A strict-correlation bound on the ground state of three electrons hopping on 8 sites of a simple cubic lattice

A finite lattice model has three spin-½ electrons, at most two per site. The sites are A (1,1,0), B (0,1,1), C (1,1,1), D (0,2,1), E (1,2,1), F (1,0,2), G (1,1,2), H (1,2,2). The softened Coulomb pair energy 240/(r + 1) is rounded to w = 120, 99, 88, 80, 74, 70 at squared distances r² = 1, 2, 3, 4, 5, 6. A pair on one site has w = 240. A trap 6r² around C gives the rounded site energies v = A 6, B 6, C 0, D 12, E 6, F 12, G 6, H 12. With n_i counting the particles on site i, the Hamiltonian is Ĥ = T + Σ v_i n_i + W, where W is the total repulsion and T hops with amplitude −t = −20 along the bonds AC, BC, BD, CE, CG, DE, EH, FG, GH. E₀ is its lowest eigenvalue.

Bounds are rounded outwards (lower ones down, upper ones up). Gaps come from the printed numbers.

The pair energies are
    A   B   C   D   E   F   G   H
A 240  99 120  88  99  74  80  74
B     240 120 120  99  88  99  88
C         240  99 120  99 120  99
D             240 120  70  88  99
E                 240  74  99 120
F                     240 120  80
G                         240 120
H                             240

Upper bounds. Without hopping, the best configuration (list of occupied sites) is AFH, with repulsion 74 + 74 + 80 = 228 and site energy 30, so E₀ ≤ 258. A trial vector from diagonalizing 224 states of least |S_z| gives E₀ ≤ 197.53, with ⟨n⟩ = A 0.47, B 0.24, C 0.32, D 0.39, E 0.38, F 0.71, G 0.29, H 0.21 (rounding makes them total 3.01). Gaps are relative to the 60.47 that hopping gains.

Lower bounds. For any potential u, Ĥ = (T + Σ (v_i + u_i) n_i) + (W − Σ u_i n_i). The first part describes free fermions, and is at least the sum of its lowest filled levels, which are rounded down here. The second is classical, and is at least its minimum over the 112 configurations.
1. Take u = 0. The filled levels sum to −2·46.29 − 16.31 = −108.89. The classical minimum is 228, at AFH. So E₀ ≥ 119.11 (gap 130%).
2. Take u = −v, which leaves bare hopping. The filled levels sum to −2·51.54 − 25.09 = −128.17. The classical minimum is 228 + 30 = 258, at AFH. So E₀ ≥ 129.83 (gap 112%).
3. Take the mean field of the trial occupations, Σ_{j≠i} w_ij ⟨n_j⟩ + 120⟨n_i⟩, rounded and shifted: u = (2, 28, 54, 10, 28, 0, 37, 9). The filled levels sum to −2·17.71 + 0.34 = −35.08. The classical minimum is 297 − 93 = 204, at BEG (tied with CDF). So E₀ ≥ 168.92 (gap 47%).
4. Maximize over u, which is Kohn–Sham theory with the strictly correlated functional, and round: u = (1, 21, 49, 10, 31, 0, 36, 18). The filled levels sum to −2·17.84 + 0.07 = −35.61. The classical minimum is 256 − 47 = 209, at ADG (tied with AFH, BEF, BEG and CDF). So E₀ ≥ 173.39 (gap 40%).

Before u is rounded, mixtures of the free ground states and of the classical minima share one density, A 0.27, B 0.35, C 0.38, D 0.42, E 0.35, F 0.62, G 0.38, H 0.23 (uncertified). The determinant of the filled levels is itself a trial state, with energy at most 222.5. The gap of 24.14 has two sources: the trial vector lies 10.25 above step 4's sum of levels and 13.89 above its classical minimum. Eight of the vector's likeliest configurations are
configuration | repulsion W | Σu | W − Σu above its minimum | probability
ADF | 88 + 74 + 70 = 232 | 11 | 12 | 0.093
AEF | 99 + 74 + 74 = 247 | 32 | 6 | 0.093
CDF | 99 + 99 + 70 = 268 | 59 | 0 | 0.076
CEF | 120 + 99 + 74 = 293 | 80 | 4 | 0.063
ADG | 88 + 80 + 88 = 256 | 47 | 0 | 0.055
BEF | 99 + 88 + 74 = 261 | 52 | 0 | 0.054
AFH | 74 + 74 + 80 = 228 | 19 | 0 | 0.051
AEG | 99 + 80 + 99 = 278 | 68 | 1 | 0.039

Changing the hopping, with u optimized anew and each gap relative to that hopping's gain:
t | E₀ ≥, with u = 0 | E₀ ≥, best u | E₀ ≤ | gap
2 | 228.7 | 256.74 | 257.39 | 107%
8 | 194.7 | 237.55 | 246.68 | 81%
20 | 119.1 | 173.39 | 197.53 | 40%
80 | −264.7 | −202.94 | −159.80 | 10%
200 | −1033.6 | −970.45 | −921.45 | 4.2%